Two protons and three neutrons in the 0f7/2 shell with J = 0 and J = 7 pairing: bounds on the lowest I = 13/2, T = 1/2 level

Two protons and three neutrons occupy one j = 7/2 orbit, a finite basis of 16 states, as in the simplest model of ⁴⁵Ti on a ⁴⁰Ca core. In MeV,
H = −n₀ − 0.25 n₇,
where n_J counts the pairs of angular momentum J = 0, …, 7 (isospin 1 for even J, 0 for odd). Bound E, the lowest of the nine levels with total spin I = 13/2 and isospin T = 1/2.

Bounds are rounded outwards (lower ones down, upper ones up). Gaps and percentages come from the printed numbers.

⟨H⟩ depends only on the mean n_J ≥ 0, so minimizing it under any conditions that every state obeys bounds E from below. There are 5·4/2 = 10 pairs, so E ≥ 10·(−1) = −10. Written as a sum over pairs, T² fixes Y = n₀ + n₂ + n₄ + n₆ at T(T + 1)/2 + 3·5·3/8 = 6. Likewise I² fixes X = 2 n₁ + 6 n₂ + 12 n₃ + 20 n₄ + 30 n₅ + 42 n₆ + 56 n₇ at I(I + 1) + 5·3·j(j + 1) = 195/4 + 945/4 = 285. These sum rules give −5.548, at n₀ = 191/42, n₆ = 61/42 and n₇ = 4.

The square of the rank-k multipole operator (k = 2, …, 7) can't be negative. Recoupled into pairs, it is G_k = 5 + 2 Σ R_k(J) n_J ≥ 0, with R_k(J) = −8(−1)^J{7/2 7/2 J; 7/2 7/2 k} (a 6j symbol). The isovector one (k ≥ 1) is G′_k = 15 + 2 (Σ_(J even) − 3 Σ_(J odd)) R_k(J) n_J ≥ 0. The SO(5) quasi-spin Casimir gives n₀ = [(5 − v)(17 − v)/4 + t(t + 1) − 3/4]/8 at seniority v and reduced isospin t. State counting allows (v, t) = (3, 1/2) and (5, 1/2), with n₀ = 7/8 and 0, so n₀ ≤ 7/8.

Of these 14 inequalities the minimum violates six. Each step imposes the violated one that raises the bound most. Only the closest runners-up are named, and bounds come from the unrounded minima.
1. Imposing n₀ ≤ 7/8 gives E ≥ −1.875, at n₀ = 7/8, n₂ = 83/28, n₄ = 121/56 and n₇ = 4. In its place, G₇ (which was −4.1) would give −4.020, G₅ (which was −4.3) would give −4.223 and G′₁ (which was −12) would give −4.227.
2. G′₁ = 15 − (126 n₀ − 354 n₁ + 102 n₂ − 234 n₃ + 46 n₄ − 18 n₅ − 42 n₆ + 294 n₇)/63 is −11.8 there. Imposing G′₁ ≥ 0 gives E ≥ −1.661, at n₀ = 7/8, n₁ ≈ 0.860, n₂ ≈ 2.99, n₆ ≈ 2.13 and n₇ ≈ 3.14.
Now all 14 hold. The linear program's multipliers give a certificate, in which no term after the first is negative in this sector. Using Σ n_J = 10,
H = −5737/3456 + (5/108) n₃ + (7/54) n₅ + (7/8 − n₀) + (7/384) G′₁ + (59/432) (Y − 6) − (1/864) (X − 285) ≥ −5737/3456.
Leaving out one group at a time, the linear program falls to −3.168 without seniority and to −1.875 without the G′_k, and can spare the even-rank G_k or the odd-rank G_k.

Trial states in this sector bound E from above. One of greatest G₂, with n_J ≈ 0.33, 0.34, 1.90, 0.87, 1.90, 0.39, 1.87, 2.40, gives E ≤ −0.929. The best I = 13/2, T = 1/2 vector in 52 determinants (10 ms), with n_J ≈ 0.86, 0.24, 0.74, 0.77, 2.62, 0.91, 1.78, 2.08, gives E ≤ −1.382. The best vector's excess of 0.279 MeV over −1.661 comes from the certificate's terms (multiplier times value in the unrounded state), led by (7/54)·0.911 for n₅ (42%), (7/384)·6.12 for G′₁ (40%), (5/108)·0.768 for n₃ (13%) and 1·0.0123 for (7/8 − n₀) (4%). The other 1% is rounding.

For O of the form a†a†a† (T1) or a†a†a (T2), the three-body terms of O†O + OO† ≥ 0 cancel, which leaves 37 matrix conditions on the n_J, of size ≤ 8. Step 2 violates eight, above all T2 at rank 9/2 and isospin 1/2. That one implies −19 n₀ + 116 n₁ − 23 n₂ + 174 n₃ + 8 n₄ + 74 n₅ + 35 n₆ − 49 n₇ ≥ 0, where step 2 has −65, and this cut alone gives −1.645. With all 37, a minimum (uncertified) has n_J ≈ 0.88, 0.64, 2.51, 0.54, 0.25, 0.00, 2.36, 2.82.
conditions | E ≥ | gap | time
sum rules | −5.548 | 555% | <1 ms
linear program | −1.661 | 37% | <1 ms
+ T1 | −1.661 | 37% | 10 ms
+ T2 | −1.581 | 26% | 40 ms
Gaps to the upper bound are shares of the 0.751 MeV of binding below −0.631, the mean energy of all T = 1/2 states. So −1.581 ≤ E ≤ −1.382 MeV, with the lower bound from the T2 row, whose own certificate isn't printed.

Nearby spins have these numbers of levels, two lower bounds and upper bound.
I | levels | linear program | + T1, T2 | E ≤
5/2 | 8 | −1.99 | −1.92 | −1.77
7/2 | 10 | −2.75 | −2.65 | −2.44
9/2 | 10 | −2.01 | −1.94 | −1.69
11/2 | 10 | −2.02 | −1.95 | −1.72
13/2 | 9 | −1.67 | −1.59 | −1.38
15/2 | 8 | −2.06 | −1.97 | −1.64
17/2 | 6 | −1.70 | −1.61 | −1.37
19/2 | 5 | −1.72 | −1.62 | −1.48
The lowest T = 1/2 level lies at or below −2.44. Run on all 14 possible spins, listed or not, the linear program proves that it has I = 7/2, the least bound among the rest being −2.06 at I = 15/2.